Which operators carry a lower bound: 8 electrons in 6 orbitals of peroxynitrous acid with its O2–N bond stretched to 1.85 Å

Peroxynitrous acid (HNO₃, SMILES OON=O, with its heavy atoms numbered from the left), with its O2–N bond stretched from 1.21 to 1.85 Å. Bond lengths in Å: O1–O2 1.56; N–O4 1.18. We keep 8 electrons in 6 atom-centred combinations of RHF/cc-pVDZ orbitals, and freeze the other 24. They are 1 = sp(O1), 2 = sp(O1→O2), 3 = p(O2→O1), 4 = sp(N), 5 = pz(N), 6 = pz(O4).

Let a_p and b_p remove an up and a down electron from orbital p, and E_pq = a_p†a_q + b_p†b_q. Then H = Σ h_pq E_pq + ½ Σ (pq|rs) (E_pq E_rs − δ_qr E_ps) is defined by these rounded integrals, with h_pq = h_qp and (pq|rs) = (qp|rs) = (rs|pq). Any others are set to zero. That can drop small repulsion integrals, apart from their mean field, which we add to h. With that and the rounding, this H is only a model of the active space. Energies are in millihartree.
h11 = −3445, h22 = −3170, h33 = −2727, h44 = −3359, h55 = −3075, h66 = −2572, h12 = −260, h13 = −83, h14 = 2, h23 = −250, h24 = 10, h34 = 56, h56 = −145
(11|11) = 902, (11|22) = 736, (11|33) = 339, (11|44) = 169, (11|55) = 176, (11|66) = 154, (22|22) = 874, (22|33) = 434, (22|44) = 185, (22|55) = 189, (22|66) = 156, (33|33) = 890, (33|44) = 284, (33|55) = 275, (33|66) = 190, (44|44) = 815, (44|55) = 690, (44|66) = 339, (55|55) = 750, (55|66) = 396, (66|66) = 819
(12|12) = 95, (13|13) = 3, (23|23) = 11, (24|24) = 2, (34|34) = 3, (45|45) = 113, (46|46) = 2, (56|56) = 6
(11|12) = −10, (11|13) = 15, (11|23) = −18, (11|24) = −7, (11|34) = 3, (22|12) = 59, (22|13) = 7, (22|23) = −4, (22|24) = −7, (22|34) = 6, (22|56) = −2, (33|12) = 53, (33|13) = −28, (33|14) = −3, (33|23) = −6, (33|24) = −6, (33|34) = 13, (33|56) = −8, (44|12) = 15, (44|13) = −4, (44|34) = −2, (44|56) = −15, (55|12) = 15, (55|13) = −3, (55|23) = 2, (55|24) = −2, (55|34) = −3, (55|56) = −4, (66|12) = 10, (66|23) = 2, (66|24) = 2, (66|56) = −6
(12|13) = −9, (12|23) = 9, (35|45) = −2, (45|46) = −9

E₀ is the lowest energy of this finite-basis H for 8 electrons with total spin 0. ⟨H⟩ is linear in the moments γ_pq = ⟨E_pq⟩ and Γ(pq|rs) = ⟨E_pq E_rs⟩ − δ_qr γ_ps, the spin-free one- and two-electron reduced density matrices (RDMs). As H is real, we can take the state to be real, with γ_pq = γ_qp and Γ(pq|rs) = Γ(rs|pq) = Γ(qp|sr). Minimizing ⟨H⟩ over all values of the moments that meet a chosen set of necessary conditions is a semidefinite program, and gives a lower bound (the variational 2-RDM method, or bootstrap).

Our operators are the excitations E_pq, the triplet excitations M_pq = √6 b_p†a_q, the singlet pairs S_pq = b_q a_p + b_p a_q, the triplet pairs T_pq = √6 a_q a_p, the hole pairs S† and T†, and c_p = √2 a_p and c†. The square roots only clear fractions. Averaging a state over all directions of its spin leaves γ and Γ unchanged, so we always do so, for trial states too. Then γ and Γ determine the averages of our operators' products. Normal ordering gives
⟨M_pq†M_rs⟩ = 3δ_pr γ_qs − Γ(qp|rs) − 2Γ(qs|rp)
⟨S_pq†S_rs⟩ = Γ(pr|qs) + Γ(ps|qr)
For holes, add 2δ_pq w_rs + 2δ_rs w_pq − δ_ps w_rq − δ_rq w_ps to each Γ(pq|rs), where w = δ − γ.

The N-representability conditions that we impose are:
- Sum rules, two for the number of electrons and one for the total spin: R = Σ γ_pp − 8, R_pq = Σ_r Γ(pq|rr) − 7γ_pq and V_pq = Σ_r Γ(pr|rq) + 2γ_pq are zero.
- Box bounds: 0 ≤ γ_pp ≤ 2, 0 ≤ Γ(pp|qq) ≤ 4, and any other γ is within ±1 and Γ within ±2.
- ⟨A†A⟩ ≥ 0 for each single operator A above.
- The square O†O has ⟨O†O⟩ ≥ 0 for every real combination O of the operators in a chosen basis, so that their moment matrix ⟨A†B⟩ is positive semidefinite. It has a block for each type of operator, and the constant 1 counts as type E. Complete blocks give the P (S, T), Q (S†, T†) and G (E, M) conditions.

This H is small enough to diagonalize, so we do that first. To make a trial state, we take the main kets of the exact lowest state, and optimize and round their amplitudes. This trial state, which we don't normalize, gives an upper bound. In its kets, pq creates the singlet pair a_p†b_q† + a_q†b_p†, and pp creates a_p†b_p†.
ψ = 100|11 23 44 56⟩ + 91|11 23 44 66⟩ + 71|11 22 44 56⟩ + 63|11 33 44 56⟩ + 61|11 22 44 66⟩ + 60|11 33 44 66⟩ + 42|11 23 44 55⟩ + 31|11 22 44 55⟩ + 26|11 33 44 55⟩ − 10|11 23 55 66⟩ + 9|11 24 33 56⟩ − 8|11 22 34 56⟩ − 7|11 22 55 66⟩ + 7|11 24 33 66⟩ − 7|11 33 55 66⟩ − 7|13 22 44 66⟩ − 6|11 22 34 66⟩ − 6|13 22 44 56⟩ − 5|22 33 44 56⟩ − 5|22 33 44 66⟩ − 4|11 22 34 55⟩ + 4|11 24 33 55⟩ − 2|12 33 44 56⟩ − 2|13 22 44 55⟩
Its energy is U ≈ −16145.520, and its correlation energy, counted from the determinant of its most occupied natural orbitals, is 92. The orbitals hold 2.00, 1.04, 0.98, 1.98, 0.79 and 1.22 electrons, each rounded separately. By the gap we mean U minus the lower bound, and by a gain or loss a rise or fall of the lower bound. We also use E₀ to judge our progress and decide when to stop.

We start with all 157 operators in the basis. The bound is then −16146.339, and the gap is 0.819. Adding the T1 and T2 conditions as well, ⟨O†O + OO†⟩ ≥ 0 for every cubic O, would leave 0.521. The question is which of our operators the bound needs, if we let the gap grow to a limit of about 27. Choices are made before rounding, and ties or very near ties are broken arbitrarily. Gains, losses and computed bounds follow from the rounded gaps, so a very small gain or loss shows as zero. Moments, matrix entries, weights and other diagnostics are each rounded from unrounded values, so they can disagree in the last digits, or show as zero when small. Numbers are computed in floating point unless they are called proved. Proved bounds are rounded outwards, and the windows between them come from the printed numbers, as do percentages. By the minimizer we mean the optimal moments, taken near their analytic centre if they aren't unique.

Leaving aside the smallest blocks:
block | operators | gap without it | gap with no other block
E | 37 | 21.86 | 99.5
M | 36 | 1.179 | 302
S | 21 | 0.868 | 1560
S† | 21 | 10.72 | 1066
T | 15 | 0.819 | 2609
T† | 15 | 0.906 | 2307

The dual solution is a certificate: it writes ⟨H⟩ as the bound plus nonnegative terms, such as weighted squares. A term's slack is its value in ψ, so the slacks add up to the gap and show where the bound, or ψ, falls short. In a tight certificate, an operator's square can therefore have a large weight only if the operator nearly annihilates ψ. A certificate's split into squares isn't unique, so squares that we quote in different places can come from different splits.

These are some of the certificate's main squares:
weight | operator | slack
409 | E55 + 0.78 E44 + 0.58 E66 − 3.19 + … | 0.08
232 | E66 + 0.47 E44 − 0.45 E65 − 1.93 + … | 0.08
196 | E33 + 0.6 E23 − 0.54 E22 − 0.66 + … | 0.11
38 | M65 + 0.71 M55 + 0.64 M44 − 0.2 M56 + … | 0.03
30 | S23 − 0.83 S33 − 0.68 S22 − 0.14 S34 + … | 0.06
The sum E55 + E66 counts the electrons in pz(N) and pz(O4) together, and that number fluctuates much less than its parts: its variance is 0.013 in ψ, against 0.29 for E55 alone.
The operator E66 − 1.3 E65 takes an electron from the antibonding combination of pz(O4) and pz(N), φ6 − 1.3φ5 (where φ_p is orbital p), which holds only 0.10 electrons. So its square averages to only 0.36 in ψ, against 1.8 for E66 alone.
The operator E23 − E22 takes an electron from the antibonding combination of p(O2→O1) and sp(O1→O2), φ3 − φ2, which holds only 0.09 electrons. So its square averages to only 0.24 in ψ, against 1.6 for E23 alone.

Losses from leaving out sum rules instead: the R_pp → 0.000; the other R_pq → 0.000; the spin rules → 0.119; all but R → 0.208.

We first remove the whole of blocks S, T, T†, c and c†, which leaves a gap of 0.932. We then try removing each operator in turn, and drop E11, E14, E15, E16, E25, E26, E35, E36, E41, E45, E46, E51, E52, E53, E54, E61, E62, E63, E64, M11, M15, M16, M35, M41, M42, M51, M61, S12†, S13†, S14† and S25†, which add little. That leaves a gap of 1.066. From here we remove one operator at a time. Removing an operator is like adding an infinite ε to its diagonal entry in the moment matrix. As ε grows, the bound falls at the rate Z, the operator's diagonal entry in the certificate's Gram matrix. But Z shrinks as other operators take over, at first over the range r = −Z/(dZ/dε). So Zr is a rough guide to the loss. It is usually too low, and far too low if the others can't take over fully. One extra solve gives Z and r for every operator, from the interior-point solver's Hessian on the central path at a barrier weight of gap/200. The first time, we try every removal by solving again. After that we try the four with the least Zr, five at random, and those that lost least when last tried. We take the one that loses least, and the tables show it with a random sample of the others that we tried.

Next we remove these, with the gap after each: S26† → 1.119; M52 → 1.171; M62 → 1.219.

With 60 operators left, the gap is 1.219. We try 11 removals, and show 5.
operator | Z | r | Zr | loss
E22 | 74 | 0.0029 | 0.21 | 0.818
M56 | 4.4 | 0.0058 | 0.026 | 0.079
S22† | 8.6 | 0.0081 | 0.070 | 2.49
S33† | 6.0 | 0.0040 | 0.024 | 0.218
S34† | 7.4 | 0.0043 | 0.032 | 0.088
We remove M56, which moves an electron from pz(O4) to pz(N) and flips its spin. That makes the constant matter more: its loss rises from 5.70 to 8.71.
The new minimizer has Γ(16|62) = −0.038 (−0.025 in ψ; coefficient 0 in ⟨H⟩) and Γ(15|62) = −0.025 (−0.014 in ψ; coefficient 0 in ⟨H⟩). For A = M12, B = M56 and C = M66,
⟨A†A⟩ = 3γ22 − 2Γ(11|22) − Γ(12|21) = 0.016
⟨A†B⟩ = −Γ(12|65) − 2Γ(15|62) = 0.018, ⟨B†B⟩ = 3γ66 − 2Γ(55|66) − Γ(56|65) = 1.635
⟨A†C⟩ = −Γ(12|66) − 2Γ(16|62) = 0.030, ⟨B†C⟩ = −3Γ(56|66) = −1.803, ⟨C†C⟩ = 3γ66 − 3Γ(66|66) = 1.99
So O = A − 0.9B − 0.8C has ⟨O†O⟩ = −0.063, against 0.016 in ψ.

With 59 operators left, the gap is 1.298. We try 11 removals, and show 7.
operator | Z | r | Zr | loss
E42 | 4.3 | 0.0032 | 0.014 | 0.997
E43 | 3.0 | 0.0063 | 0.019 | 0.526
E55 | 460 | 0.0086 | 4.0 | 95.7
M25 | 0.32 | 0.24 | 0.077 | 0.108
M54 | 3.5 | 0.38 | 1.3 | 0.747
S24† | 8.9 | 0.0051 | 0.045 | 0.130
S34† | 5.4 | 0.0046 | 0.025 | 0.076
We remove S34†, which puts a singlet pair into p(O2→O1) and sp(N).
The new minimizer has Γ(36|46) = 0.008 (0.002 in ψ; coefficient 0 in ⟨H⟩) and Γ(33|44) = 1.923 (1.934 in ψ). For A = S34†, B = S66†, C = S55† and D = S33†,
⟨A†A⟩ = 2 − γ33 − γ44 + Γ(33|44) + Γ(34|43) = 0.013
⟨A†B⟩ = 2Γ(36|46) = 0.0163, ⟨B†B⟩ = 4 − 4γ66 + 2Γ(66|66) = 0.238
⟨A†C⟩ = 2Γ(35|45) = 0.006, ⟨B†C⟩ = 2Γ(56|56) = 0.509, ⟨C†C⟩ = 4 − 4γ55 + 2Γ(55|55) = 1.089
⟨A†D⟩ = −2γ34 + 2Γ(33|34) = 0.081, ⟨B†D⟩ = 2Γ(36|36) = 0.021, ⟨C†D⟩ = 2Γ(35|35) = 0.08, ⟨D†D⟩ = 4 − 4γ33 + 2Γ(33|33) = 0.67
So O = A − B + 0.5C − 0.1D has ⟨O†O⟩ = −0.026, against 0.0049 in ψ.

Next we remove these, with the gap after each: S24† → 1.539; M26 → 1.612; M25 → 1.653; M21 → 1.793.

With 54 operators left, the gap is 1.793. We try 20 removals, and show 7.
operator | Z | r | Zr | loss
1 | 5366 | 0.00016 | 0.86 | 11.22
E21 | 4.8 | 0.064 | 0.31 | 0.609
M12 | 6.9 | 0.011 | 0.076 | 0.244
M13 | 31 | 0.0048 | 0.15 | 0.183
M43 | 4.2 | 0.015 | 0.063 | 1.004
M65 | 22 | 0.032 | 0.70 | 2.72
S35† | 1.0 | 0.25 | 0.25 | 0.271
We remove M13, which moves an electron from p(O2→O1) to sp(O1) and flips its spin.
The new minimizer has Γ(14|33) = 0.010 (−0.002 in ψ; coefficient −6 in ⟨H⟩, counting every term with this moment) and Γ(23|42) = 0.174 (0.154 in ψ; coefficient 0 in ⟨H⟩). For A = M13, B = M43, C = M22 and D = M33,
⟨A†A⟩ = 3γ33 − 2Γ(11|33) − Γ(13|31) = 0.008
⟨A†B⟩ = −Γ(13|34) − 2Γ(14|33) = −0.026, ⟨B†B⟩ = 3γ33 − 2Γ(33|44) − Γ(34|43) = 0.032
⟨A†C⟩ = −2Γ(12|23) − Γ(13|22) = 0.046, ⟨B†C⟩ = −Γ(22|34) − 2Γ(23|42) = −0.203, ⟨C†C⟩ = 3γ22 − 3Γ(22|22) = 2.06
⟨A†D⟩ = −3Γ(13|33) = −0.066, ⟨B†D⟩ = −3Γ(33|34) = 0.188, ⟨C†D⟩ = −Γ(22|33) − 2Γ(23|32) = −2.036, ⟨D†D⟩ = 3γ33 − 3Γ(33|33) = 2.07
So O = A + 0.8B + 0.4C + 0.3D has ⟨O†O⟩ = −0.028, against 0.016 in ψ.

With 53 operators left, the gap is 1.976. We try 14 removals, and show 6.
operator | Z | r | Zr | loss
E43 | 8.9 | 0.0056 | 0.050 | 2.38
M32 | 29 | 0.072 | 2.1 | 3.16
M44 | 74 | 0.0080 | 0.59 | 0.664
M53 | 0.15 | 0.41 | 0.062 | 8.18
S33† | 5.3 | 0.0084 | 0.045 | 0.443
S35† | 0.91 | 0.29 | 0.26 | 0.293
We remove S35†, which puts a singlet pair into p(O2→O1) and pz(N).
The new minimizer has Γ(15|53) = 0.05 (0.01 in ψ; coefficient 0 in ⟨H⟩) and Γ(13|56) = 0.01 (−0.03 in ψ; coefficient 0 in ⟨H⟩). For A = S15†, B = S35† and C = S36†,
⟨A†A⟩ = 2 − γ11 − γ55 + Γ(11|55) + Γ(15|51) = 0.002
⟨A†B⟩ = −γ13 + Γ(13|55) + Γ(15|53) = 0.052, ⟨B†B⟩ = 2 − γ33 − γ55 + Γ(33|55) + Γ(35|53) = 0.59
⟨A†C⟩ = Γ(13|56) + Γ(16|53) = 0.027, ⟨B†C⟩ = −γ56 + Γ(33|56) + Γ(35|63) = −0.44, ⟨C†C⟩ = 2 − γ33 − γ66 + Γ(33|66) + Γ(36|63) = 0.43
So O = A − 0.4B − 0.4C has ⟨O†O⟩ = −0.039, against 0.021 in ψ.

With 52 operators left, the gap is 2.269. We try 12 removals, and show 5.
operator | Z | r | Zr | loss
M24 | 0.64 | 0.31 | 0.20 | 0.405
M44 | 82 | 0.012 | 1.0 | 0.81
M45 | 3.8 | 0.030 | 0.11 | 8.45
S15† | 12 | 0.0047 | 0.056 | 0.252
S33† | 5.0 | 0.0077 | 0.039 | 0.368
We remove S15†, which puts a singlet pair into sp(O1) and pz(N).
The new minimizer has Γ(14|55) = −0.10 (0.00 in ψ; coefficient 0 in ⟨H⟩). For A = S15† and B = S45†,
⟨A†A⟩ = 2 − γ11 − γ55 + Γ(11|55) + Γ(15|51) = 0.01
⟨A†B⟩ = −γ14 + Γ(14|55) + Γ(15|54) = −0.056, ⟨B†B⟩ = 2 − γ44 − γ55 + Γ(44|55) + Γ(45|54) = 0.00
So O = A + B has ⟨O†O⟩ = −0.10, against 0.012 in ψ.

Next we remove these, with the gap after each: S16† → 2.522; S45† → 2.611.

With 49 operators left, the gap is 2.611. We try 12 removals, and show 9.
operator | Z | r | Zr | loss
E33 | 377 | 0.011 | 4.1 | 50.3
M24 | 0.78 | 0.32 | 0.25 | 0.48
M31 | 0.11 | 1.9 | 0.21 | 0.383
M33 | 4.3 | 0.012 | 0.052 | 2.47
M34 | 1.2 | 0.31 | 0.37 | 0.72
M64 | 3.0 | 0.22 | 0.66 | 1.00
M65 | 27 | 0.044 | 1.2 | 9.58
S33† | 6.6 | 0.0074 | 0.049 | 0.47
S56† | 26 | 0.052 | 1.4 | 13.31
We remove M31, which moves an electron from sp(O1) to p(O2→O1) and flips its spin. That makes the constant matter more: its loss rises from 14.46 to 48.1.
The new minimizer has Γ(14|43) = −0.09 (0.02 in ψ; coefficient 0 in ⟨H⟩) and Γ(34|44) = −0.111 (−0.096 in ψ; coefficient −4 in ⟨H⟩). For A = M44, B = M34 and C = M31,
⟨A†A⟩ = 3γ44 − 3Γ(44|44) = 0.037
⟨A†B⟩ = −3Γ(34|44) = 0.333, ⟨B†B⟩ = 3γ44 − 2Γ(33|44) − Γ(34|43) = 3.05
⟨A†C⟩ = −Γ(13|44) − 2Γ(14|43) = 0.19, ⟨B†C⟩ = 3γ14 − Γ(13|34) − 2Γ(14|33) = −0.24, ⟨C†C⟩ = 3γ11 − 2Γ(11|33) − Γ(13|31) = 3.06
So O = A − 0.1B − 0.07C has ⟨O†O⟩ = −0.014, against 0.016 in ψ.

With 48 operators left, the gap is 2.994. We try 11 removals, and show 8.
operator | Z | r | Zr | loss
E23 | 53 | 0.26 | 14 | 26.49
E42 | 15 | 0.0048 | 0.072 | 1.88
M24 | 0.34 | 0.55 | 0.19 | 0.35
M32 | 25 | 0.13 | 3.3 | 3.23
M43 | 5.2 | 0.018 | 0.094 | 1.30
M45 | 5.4 | 0.038 | 0.21 | 8.93
S33† | 8.3 | 0.013 | 0.11 | 0.56
S46† | 26 | 0.011 | 0.29 | 0.30
We remove S46†, which puts a singlet pair into sp(N) and pz(O4).
The new minimizer has Γ(36|64) = 0.14 (0.06 in ψ; coefficient 0 in ⟨H⟩). For A = S46† and B = S36†,
⟨A†A⟩ = 2 − γ44 − γ66 + Γ(44|66) + Γ(46|64) = 0.012
⟨A†B⟩ = −γ34 + Γ(34|66) + Γ(36|64) = 0.129, ⟨B†B⟩ = 2 − γ33 − γ66 + Γ(33|66) + Γ(36|63) = 0.45
So O = A − 0.3B has ⟨O†O⟩ = −0.025, against 0.017 in ψ.

Next we remove these, with the gap after each: S36† → 3.29; M24 → 3.63; M22 → 4.07.

With 44 operators left, the gap is 4.07. We try 15 removals, and show 6.
operator | Z | r | Zr | loss
E55 | 464 | 0.021 | 10 | 192.6
M34 | 1.2 | 1.6 | 1.9 | 2.02
M45 | 3.9 | 0.038 | 0.15 | 8.64
M54 | 2.4 | 0.28 | 0.67 | 0.85
M63 | 0.34 | 0.23 | 0.078 | 0.84
M64 | 2.7 | 0.20 | 0.54 | 0.73
We remove M64, which moves an electron from sp(N) to pz(O4) and flips its spin.
The new minimizer has Γ(45|46) = 0.081 (0.066 in ψ; coefficient −18 in ⟨H⟩) and Γ(35|46) = −0.12 (0.00 in ψ; coefficient 0 in ⟨H⟩). For A = M46, B = M54, C = M64 and D = M36,
⟨A†A⟩ = 3γ66 − 2Γ(44|66) − Γ(46|64) = 0.034
⟨A†B⟩ = −3Γ(45|46) = −0.242, ⟨B†B⟩ = 3γ44 − 2Γ(44|55) − Γ(45|54) = 3.61
⟨A†C⟩ = −3Γ(46|46) = 0.101, ⟨B†C⟩ = −2Γ(44|56) − Γ(45|64) = −2.64, ⟨C†C⟩ = 3γ44 − 2Γ(44|66) − Γ(46|64) = 2.30
⟨A†D⟩ = −2Γ(34|66) − Γ(36|64) = 0.165, ⟨B†D⟩ = −2Γ(35|46) − Γ(36|45) = 0.20, ⟨C†D⟩ = −3Γ(36|46) = −0.02, ⟨D†D⟩ = 3γ66 − 2Γ(33|66) − Γ(36|63) = 1.86
So O = A + 0.2B + 0.2C − 0.1D has ⟨O†O⟩ = −0.019, against 0.0019 in ψ.

Next we remove M63, which leaves a gap of 4.93.

With 42 operators left, the gap is 4.93. We try 11 removals, and show 6.
operator | Z | r | Zr | loss
E24 | 1.4 | 0.21 | 0.29 | 1.79
M23 | 22 | 0.079 | 1.7 | 3.99
M46 | 13 | 0.032 | 0.42 | 0.31
M54 | 0.053 | 1.3 | 0.069 | 0.09
S22† | 18 | 0.10 | 1.8 | 4.38
S66† | 55 | 0.052 | 2.9 | 14.97
We remove M54, which moves an electron from sp(N) to pz(N) and flips its spin.
The new minimizer has Γ(35|45) = 0.11 (0.00 in ψ; coefficient −4 in ⟨H⟩). For A = M45, B = M46, C = M53 and D = M54,
⟨A†A⟩ = 3γ55 − 2Γ(44|55) − Γ(45|54) = 0.062
⟨A†B⟩ = 3γ56 − 2Γ(44|56) − Γ(45|64) = −0.008, ⟨B†B⟩ = 3γ66 − 2Γ(44|66) − Γ(46|64) = 0.035
⟨A†C⟩ = −3Γ(35|45) = −0.316, ⟨B†C⟩ = −Γ(35|46) − 2Γ(36|45) = 0.109, ⟨C†C⟩ = 3γ33 − 2Γ(33|55) − Γ(35|53) = 1.75
⟨A†D⟩ = −3Γ(45|45) = 0.23, ⟨B†D⟩ = −3Γ(45|46) = −0.25, ⟨C†D⟩ = 3γ34 − 2Γ(34|55) − Γ(35|54) = −0.23, ⟨D†D⟩ = 3γ44 − 2Γ(44|55) − Γ(45|54) = 3.61
So O = A − 0.7B + 0.2C − 0.1D has ⟨O†O⟩ = −0.032, against 0.077 in ψ.

With 41 operators left, the gap is 5.02. We try 14 removals, and show 5.
operator | Z | r | Zr | loss
E44 | 404 | 0.019 | 7.7 | 111.9
E66 | 415 | 0.024 | 10 | 203.7
M14 | 3.4 | 0.068 | 0.23 | 11.67
M32 | 22 | 0.10 | 2.2 | 2.82
M46 | 10 | 0.045 | 0.45 | 0.22
We remove M46, which moves an electron from pz(O4) to sp(N) and flips its spin.
The new minimizer has Γ(36|64) = −0.03 (0.06 in ψ; coefficient 0 in ⟨H⟩) and γ56 = 0.877 (0.882 in ψ; coefficient −290 in ⟨H⟩). For A = M46, B = M45 and C = M36,
⟨A†A⟩ = 3γ66 − 2Γ(44|66) − Γ(46|64) = 0.031
⟨A†B⟩ = 3γ56 − 2Γ(44|56) − Γ(45|64) = −0.012, ⟨B†B⟩ = 3γ55 − 2Γ(44|55) − Γ(45|54) = 0.06
⟨A†C⟩ = −2Γ(34|66) − Γ(36|64) = 0.273, ⟨B†C⟩ = −2Γ(34|56) − Γ(36|54) = 0.15, ⟨C†C⟩ = 3γ66 − 2Γ(33|66) − Γ(36|63) = 1.89
So O = A + 0.5B − 0.2C has ⟨O†O⟩ = −0.030, against 0.036 in ψ.

Next we remove M36, which leaves a gap of 5.28.

With 39 operators left, the gap is 5.28. We try 12 removals, and show 8.
operator | Z | r | Zr | loss
E24 | 1.4 | 0.21 | 0.29 | 1.67
E42 | 25 | 0.010 | 0.25 | 2.76
E66 | 415 | 0.025 | 10 | 210.6
M14 | 3.3 | 0.071 | 0.23 | 11.66
M53 | 0.14 | 3.3 | 0.46 | 7.57
M55 | 38 | 0.068 | 2.6 | 20.42
S11† | 136 | 0.030 | 4.1 | 7.54
S33† | 14 | 0.024 | 0.34 | 0.80
We remove S33†, which puts a singlet pair into p(O2→O1).
The new minimizer has Γ(13|13) = −0.06 (−0.02 in ψ; coefficient 3 in ⟨H⟩). For A = S11†, B = S33† and C = S23†,
⟨A†A⟩ = 4 − 4γ11 + 2Γ(11|11) = 0.01
⟨A†B⟩ = 2Γ(13|13) = −0.128, ⟨B†B⟩ = 4 − 4γ33 + 2Γ(33|33) = 0.65
⟨A†C⟩ = 2Γ(12|13) = 0.11, ⟨B†C⟩ = −2γ23 + 2Γ(23|33) = −0.94, ⟨C†C⟩ = 2 − γ22 − γ33 + Γ(22|33) + Γ(23|32) = 1.35
So O = A + 0.8B + 0.5C has ⟨O†O⟩ = −0.083, against 0.0011 in ψ.

With 38 operators left, the gap is 6.08. We try 10 removals, and show 8.
operator | Z | r | Zr | loss
E34 | 3.5 | 0.21 | 0.74 | 1.32
E43 | 12 | 0.0083 | 0.10 | 6.87
M12 | 20 | 0.089 | 1.8 | 12.88
M33 | 41 | 0.94 | 39 | 39.2
M34 | 1.5 | 3.0 | 4.5 | 3.70
M65 | 20 | 0.061 | 1.2 | 57.7
S23† | 5.3 | 0.055 | 0.29 | 0.96
S55† | 15 | 0.020 | 0.30 | 229.9
We remove S23†, which puts a singlet pair into sp(O1→O2) and p(O2→O1).

Next we remove these, with the gap after each: E34 → 8.43; E56 → 13.40; E21 → 20.48.

Every removal that we try now would take the gap past our limit, so we stop. A check of all the removals shows that the cheapest, of M45, would raise it to 27.90. We end with these 34 operators, for which the bound is −16166.00 and the gap is 20.48:
Block E: 1, E12, E13, E22, E23, E24, E31, E32, E33, E42, E43, E44, E55, E65, E66
Block M: M12, M14, M23, M32, M33, M34, M43, M44, M45, M53, M55, M65, M66
Block S†: S11†, S22†, S44†, S55†, S56†, S66†

Losses don't add. Two operators that can stand in for each other lose more together than the sum, and two that need each other lose less. We try a random 40 of the 323 pairs that share an orbital or a block. These are the three that lose most relative to the sum, the two that lose least, and three more at random:
A | B | without A | without B | without both
1 | E65 | 82.9 | 26.9 | 118.6
E12 | E13 | 610 | 46.5 | 724
E13 | M33 | 46.5 | 51.6 | 76.2
E23 | M33 | 62.5 | 51.6 | 243.1
E43 | M43 | 53.0 | 14.4 | 171.2
E65 | M65 | 26.9 | 83.7 | 196.5
M34 | M53 | 9.7 | 7.42 | 17.2
S44† | S55† | 260.1 | 239.5 | 280

The sum-of-squares certificate for the conditions that we chose, rounded to rational numbers and verified in exact arithmetic, proves E₀ ≥ −16166.00. These are some of its main squares:
weight | operator | slack
458 | E33 + 0.46 E44 + 0.37 E55 − 2.71 + … | 3.3
352 | E55 + 0.92 E66 + 0.77 E44 − 3.19 + … | 1.1
104 | M44 + 0.38 M55 + 0.37 M66 + 0.29 M33 + … | 0.7
86 | S55† + 0.9 S56† | 0.1
64 | M65 + 0.79 M55 + 0.37 M66 + … | 0.1
38 | M33 + 0.74 M23 − 0.64 M32 + 0.62 M66 + … | 0.6
The sum E55 + E66 counts the electrons in pz(N) and pz(O4) together, and that number fluctuates much less than its parts: its variance is 0.013 in ψ, against 0.29 for E66 alone.

With the trial state, we have proved −16166.00 ≤ E₀ ≤ −16145.52, a window of 20.48, or 22% of ψ's correlation energy. Our earlier diagonalization gave E₀ ≈ −16146.04, so the lower bound is off by 19.96 and the upper by 0.52.